Cutting a C₁₂H₁₀ hydrocarbon with one pentagon and one hexagon into fragments: lower bounds in the Hubbard model

The molecule is C₁₂H₁₀, with the SMILES C=CC=C1C=CC=C2C=CC=C21. Its 12 carbons, numbered in that order, have one π orbital each, and the 13 bonds are 1–2–…–12, 4–12 and 8–12. The Hamiltonian is H = −t Σ hᵢⱼ + U Σ nᵢ↑nᵢ↓, where hᵢⱼ = Σσ (c†ᵢσ cⱼσ + h.c.) hops along a bond. Here t = 1 and U = 3, so energies are in units of t.

We bound E₀, the lowest energy of this finite lattice model with 12 π electrons, using interacting pieces of at most six atoms.

Bounds are rounded outwards (lower ones down, upper ones up), unless marked “about”. Gaps and percentages come from the printed numbers.

From above, the best determinant found, which breaks spin symmetry with |n↑ − n↓| up to 0.78, gives −7.284 and a Lanczos vector of spin 0 over 853,776 determinants gives E₀ ≤ −8.600, with a hopping energy of −13.6. For a lower bound, put xᵢ = nᵢ − 1 and qᵢ = xᵢ²/2. Since Σxᵢ = 0, the on-site terms equal 3Σqᵢ, and any multiple μΣxᵢ can be subtracted. If H is cut into pieces, E₀ is at least the sum of their lowest eigenvalues, each taken over all electron numbers N and spins S (Anderson's bound).

Start with the pentagons and hexagons with linking pieces. A linking piece is a bond that those rings miss, with its neighbours if that makes at most six. Each term is shared equally among those of the four pieces that contain it. Here μ = 0.

piece | how many | N, S | energy ≥
−h₁₂ − (1/2)(h₂₃ + h₃₄) + 3q₁ + (3/2)(q₂ + q₃) + q₄ | 1 | 4, 0 | −1.854
−(1/2)(h₂₃ + h₃₄ + h₄₅ + h₄,₁₂) + (3/2)(q₂ + q₃ + q₅) + q₄ + q₁₂ | 1 | 5, 1/2 | −1.531
−(1/2)(h₄₅ + h₄,₁₂ + h₈,₁₂) − (h₅₆ + h₆₇ + h₇₈) + q₄ + q₁₂ + (3/2)(q₅ + q₈) + 3(q₆ + q₇) | 1 | 6, 0 | −3.784
−(h₈₉ + h₉,₁₀ + h₁₀,₁₁ + h₁₁,₁₂) − (1/2)h₈,₁₂ + (3/2)q₈ + 3(q₉ + q₁₀ + q₁₁) + q₁₂ | 1 | 5, 1/2 | −3.367

So E₀ ≥ −1.854 − 1.531 − 3.784 − 3.367 = −10.536. The pieces' ground states disagree: ⟨h₂₃⟩ is 0.54 in {1, 2, 3, 4} but 1.50 in {2, 3, 4, 5, 12} (the trial state has 0.94), and ⟨q₅⟩ is 0.080 in {2, 3, 4, 5, 12} but 0.167 in {4, 5, 6, 7, 8, 12} (the trial state has 0.141). Moving a little of a term to the piece where it contributes the higher energy raises the sum.

The next table tunes the shares, then adds a free-electron piece that spans the whole graph (its minimum is −Σ|one-electron levels|), and then lets overlapping pieces trade terms Sᵢ·Sⱼ, xᵢxⱼ and longer hops that cancel in the sum. Each entry has its own tuned μ. A piece that lies inside a larger one is dropped.

pieces | how many | atoms in each | equal | tuned | free piece | trades | gap/hopping energy | seconds
bonds | 13 | 2 | −18.58 | −18.52 | −13.36 | −13.36 | 35% | 3.4
stars (an atom and its neighbours) | 11 | 3–4 | −11.56 | −10.41 | −10.40 | −10.21 | 12% | 2.2
connected triples | 17 | 3 | −12.46 | −11.55 | −11.01 | −10.89 | 17% | 3.9
pentagons and hexagons with linking pieces | 4 | 4–6 | −10.54 | −9.65 | −9.61 | −9.44 | 6.2% | 6.2
connected sets of four | 26 | 4 | −12.75 | −10.08 | −10.07 | −9.56 | 7.1% | 20
bonds with all their neighbours | 12 | 4–6 | −11.52 | −9.95 | −9.95 | −9.25 | 4.8% | 21

For the bonds with all their neighbours, the three steps remove 54%, 0% and 24% of the equal shares' gap. Without the free piece, the tuned bonds do worse than simply dropping U, which gives about −15.70.

Here is a whole certificate on the pentagons and hexagons with linking pieces, with the shares from the column “free piece” rounded. Here μ = −0.1. A piece's slack is its mean in the trial state less its bound.

piece | copies | N, S | energy ≥ | slack
−h₁₂ − 0.89h₂₃ − 0.17h₃₄ + 3q₁ + 3.11q₂ + 1.6q₃ − 0.17q₄ + 0.1(x₁ + x₂) + 0.06x₃ | 1 | 3, 1/2 | −1.575 | 0.073
−0.11h₂₃ − 0.81h₃₄ − 0.58h₄₅ − 0.9h₄,₁₂ − 0.11q₂ + 1.4q₃ + 3.24q₄ + 0.1q₅ + 0.8q₁₂ + 0.04x₃ + 0.1x₄ − 0.02x₁₂ | 1 | 5, 1/2 | −1.800 | 0.321
−0.39h₄₅ + 0.02h₄,₁₂ − 0.99h₅₆ − 0.97h₆₇ − 0.81h₇₈ − 0.09h₈,₁₂ − 0.07q₄ + 2.9q₅ + 3(q₆ + q₇) + 1.35q₈ − 0.01x₄ + 0.09(x₅ + x₆) + 0.1x₇ + 0.04x₈ | 1 | 6, 0 | −2.381 | 0.168
−0.85h₈₉ − 0.78h₈,₁₂ − 0.98(h₉,₁₀ + h₁₀,₁₁) − 0.89h₁₁,₁₂ + 1.65q₈ + 3(q₉ + q₁₀ + q₁₁) + 2.2q₁₂ + 0.05x₈ + 0.09(x₉ + x₁₀) + 0.1x₁₁ + 0.12x₁₂ | 1 | 5, 1/2 | −2.891 | 0.301
−0.02(h₃₄ + h₉,₁₀ + h₁₀,₁₁) − 0.03(h₄₅ + h₆₇) − 0.12h₄,₁₂ − 0.01h₅₆ − 0.19h₇₈ − 0.15h₈₉ − 0.13h₈,₁₂ − 0.11h₁₁,₁₂ + 0.01(x₄ + x₅ + x₆ + x₈ + x₉ + x₁₀) | 1 | free | −0.975 | 0.158

So E₀ ≥ −1.575 − 1.800 − 2.381 − 2.891 − 0.975 = −9.622. The slacks add up to 1.021, which is this certificate's gap up to rounding, and 31% of that lies in the piece on {2, 3, 4, 5, 12}. The best entry in the table of all the cuts gives −9.25 ≤ E₀ ≤ −8.600.